Casimir inequalities for a spin-(½, 1, 2, ½, ½, ½) Heisenberg branched chain with six sites and two pendant spins per cell

Each cell n ∈ ℤ has spins aₙ, bₙ, cₙ, dₙ, fₙ and gₙ of lengths ½, 1, 2, ½, ½ and ½ (ħ = 1), and

H = Σₙ [aₙ·bₙ + bₙ·cₙ + bₙ·dₙ + gₙ·bₙ₊₁ + 2 (cₙ·fₙ + dₙ·gₙ)].

Bound the ground-state energy per cell, e, in exact rationals by adding angular momenta.

Bounds and percentage ranges are rounded outwards (lower ends down, upper ends up). The gap and percentages come from the printed bounds.

Averaged over n, let x = ⟨aₙ·bₙ⟩, y = ⟨bₙ·cₙ⟩, z = ⟨bₙ·dₙ + gₙ·bₙ₊₁⟩/2, u = ⟨cₙ·fₙ⟩ and v = ⟨dₙ·gₙ⟩, so that e = x + y + 2z + 2u + 2v. A block here is two groups of spins, with one coupling inside each and one between them. The pairs in a group of total length A add up to [A(A + 1) − Σs(s + 1)]/2, and groups of lengths A ≥ B have a scalar product in [−B(A + 1), AB]. A block's lowest level, averaged over its images under the lattice's symmetries, is a linear inequality on the means, and a linear program combines these.

Single bonds give x ≥ −1, y ≥ −3, z ≥ −1, u ≥ −3/2 and v ≥ −3/4, so e ≥ −1 − 3 − 2 − 3 − 3/2 = −21/2 = −10.5.

Blocks of three spins:
- b₁·(a₁ + c₁) ≥ −1×(5/2 + 1), so x + y ≥ −7/2 (the last optimum had −4).
- d₁·(b₁ + g₁) ≥ −½×(3/2 + 1), so z + v ≥ −5/4 (was −7/4).
Then e = (x + y) + 2(z + v) + 2u ≥ −7/2 − 5/2 − 3 = −9. An optimal point is x = −1, y = −5/2, z = −1, u = −3/2, v = −1/4. Such blocks of four, five or six gain nothing in x, y, z, u and v alone.

All two-group blocks of up to six among seven consecutive spins (ordered a₁, b₁, c₁, d₁, f₁, g₁, a₂, …), with 28 unknowns, stay at −9.

From above, take products of blocks in which two groups at full length are coupled to their least total spin. The projection theorem gives the moments, and a bond between blocks has their product. Periods of 1 and 2 cells were searched.
- Single spins, repeated every two cells: point a₁, c₁, d₁, b₂, f₂, g₂ up and b₁, f₁, g₁, a₂, c₂, d₂ down. Then x = −1/2, y = −2, z = −1/2, u = −1 and v = −1/4, so e ≤ −6.
- Pairs, repeated every cell: couple c₁ with f₁ to total spin 3/2, pointing up, so that ⟨c₁·f₁⟩ = −3/2, ⟨cᶻ₁⟩ = 9/5 and ⟨fᶻ₁⟩ = −3/10; couple d₁ with g₁ to a singlet, so that ⟨d₁·g₁⟩ = −3/4; point a₁ up and b₁ down. Then x = −1/2, y = −9/5, z = 0, u = −3/2 and v = −3/4, so e ≤ −34/5 = −6.8.
- Up to five spins, repeated every cell: couple a₁ + c₁ (spin 5/2) with b₁ + f₁ (spin 3/2) to total spin 1, pointing up, so that ⟨a₁·b₁⟩ = −7/10, ⟨a₁·f₁⟩ = −7/20, ⟨b₁·c₁⟩ = −14/5, ⟨c₁·f₁⟩ = −7/5, ⟨aᶻ₁⟩ = 7/20, ⟨cᶻ₁⟩ = 7/5, ⟨bᶻ₁⟩ = −1/2 and ⟨fᶻ₁⟩ = −1/4; couple d₁ with g₁ to a singlet, so that ⟨d₁·g₁⟩ = −3/4. Then x = −7/10, y = −14/5, z = 0, u = −7/5 and v = −3/4, so e ≤ −39/5 = −7.8.

Numerically, locally translation-invariant density matrices on 9 spins certify e ≥ −8.425 (2 s for the best cluster tried), and a matrix-product state of bond dimension 32 certifies e ≤ −8.370 (3 s). The gap between the rational bounds −9 and −39/5 is 1.20, about 14% of |e| ≈ 8.370. By the numerical bounds, the rational lower bound's own error is 47 to 53% of that gap.

The matrix-product state has x = −0.678, y = −2.657, z = −0.403, u = −1.496 and v = −0.619 (uncertified). Its excess over −9 is the sum of each inequality's slack times its multiplier:

inequality | slack | multiplier | product
x + y ≥ −7/2 | 0.165 | 1 | 0.165
z + v ≥ −5/4 | 0.228 | 2 | 0.456
u ≥ −3/2 | 0.004 | 2 | 0.008

These products, from the rounded means, add up to 0.629.